Band bottom of a rectangular array of quantum dots with plane group p2gg

A particle in the infinite continuum has H = −∇²/(4π²) + V. The cell is spanned by perpendicular vectors of lengths 1 and 1.5. With centres in fractional coordinates, V = −2.5 in discs of radius 0.16 centred at (0.2, 0.9), (0.3, 0.4), (0.7, 0.6) and (0.8, 0.1); and V = 0 elsewhere. Bound its least energy E₀.

Bounds are rounded outwards (lower ones down, upper ones up), and each term in a sum's upper bound is rounded up. Percentage widths come from the printed numbers.

The discs fill f = 4×π×0.16²/1.5 ≈ 0.21447 of the cell. So ⟨V⟩ ≈ −0.5362, its variance is σ² ≈ 1.053, and −2.5 ≤ E₀ ≤ −0.536. Wave vectors are listed in the reciprocal basis, so exp(2πi G·r) is periodic for integers G = (h, j), and |G|² = h² + (4/9)j². The ground state is periodic, and every wave but the constant has kinetic energy t = |G|² ≥ 4/9. Temple's bound fails, since 4/9 − 2.5 doesn't exceed ⟨V⟩. Capping all those t at 4/9 lowers H to 4/9 + V minus 4/9 times the projector on the constant. So E is a lower bound if 4/9 + V − E is positive, with harmonic mean at least 4/9. At E = −2.166 that mean is 1/(0.21447/(4/9 − 0.334) + 0.78553/(4/9 + 2.166)) ≈ 0.4459.

The Fourier coefficients are V(G) = V f F S, where F = 2J₁(x)/x at x = 2π|G| × radius, and S is the mean of exp(−2πi G·r) over the centres. Let w sum |V(G)|² over a set of equivalent G, so that by Parseval the w total σ². Among the first shells, it vanishes for (0, 1), (1, 0) and (0, 3). Off the constant, H ≥ t − 2.5, so by the Schur complement any E below −37/18 with Σ w/(t − 2.5 − E) ≤ ⟨V⟩ − E is a lower bound. Try E = −2.056, with F and w calculated from unrounded values:

G | count | t | x | F | S | w | w/(t − 0.444) ≤
(1, 1) | 4 | 13/9 | 1.21 | 0.828 | 0.25 | 0.0493 | 0.0493
(0, 2) | 2 | 16/9 | 1.34 | 0.792 | 0.309 | 0.0344 | 0.0258
(1, 2) | 4 | 25/9 | 1.68 | 0.688 | 0.905 | 0.4451 | 0.1908
(2, 0) | 2 | 4 | 2.01 | 0.573 | −0.809 | 0.1235 | 0.0348
(2, 1) | 4 | 40/9 | 2.12 | 0.534 | 0.345 | 0.0392 | 0.0098

The remaining 0.3615, or 34% of σ², has t ≥ 5 and adds at most 0.0794. The total, 0.3899, is under ⟨V⟩ − E ≥ 1.5198, so E₀ ≥ −2.056, which beats −2.166.

In real space, cut out a disc of radius 0.25 around each dot, with a free (Neumann) wall, which can only lower the energy. These don't overlap, and H ≥ 0 between them. At E = −1.231 the radial solution J₀(qr) has q ≈ 7.078, no node, and u′/u ≈ −4.827 at r = 0.16. The outer solution, with decay rate 6.971 and no slope at the wall, has the lower value −4.829 there. Joined, they make a positive u with Hu ≥ Eu, so E₀ ≥ −1.231, which is better than −2.056.

Now keep all waves below t = Λ, and write [g] for a function's matrix in them. Schur's bound subtracts ([V²] − [V]²)/(Λ − 2.5 − E) from [V]. Capping the kinetic energy at Λ replaces [V] by [1/(Λ + V − E)]⁻¹ − Λ + E, since a positive g is at least [1/g]⁻¹. Either way, E is a lower bound if t plus that matrix has no eigenvalue below E.

waves | Λ | Ritz (upper) | Schur | capped | width/(⟨V⟩ − E₀) | time
1 | 4/9 | −0.53 | −2.58 | −2.17 | 452% | 5 ms
9 | 16/9 | −0.56 | −1.81 | −1.41 | 234% | 3 ms
27 | 52/9 | −0.84 | −1.02 | −0.97 | 36% | 4 ms
65 | 136/9 | −0.893 | −0.916 | −0.915 | 6.1% | 7 ms
199 | 388/9 | −0.8981 | −0.9025 | −0.9024 | 1.2% | 52 ms
599 | 128 | −0.89903 | −0.89996 | −0.89995 | 0.25% | 0.7 s

So −0.89995 ≤ E₀ ≤ −0.89903. The table's percentages take ⟨V⟩ − E₀ as 0.36283. From 65 waves on, the width falls about as Λ^−1.5. The Ritz state has kinetic energy 0.41, and 53% of its weight in the discs, which fill 21%.

Second-order perturbation theory has Σw/t ≈ 0.0341 + 0.0194 + 0.1602 + 0.0309 + 0.0088, plus at most 0.0723. Its energy, in [−0.862, −0.789], is provably too high.

At other strengths:

V scaled by | ⟨V⟩ | capped, one wave | E₀ from 199 waves
−1 | 0.536 | 0.083 | [0.3406, 0.3424]
0.25 | −0.134 | −0.351 | [−0.1531, −0.1528]
1 | −0.536 | −2.166 | [−0.9024, −0.8981]
4 | −2.145 | −9.655 | [−6.847, −6.798]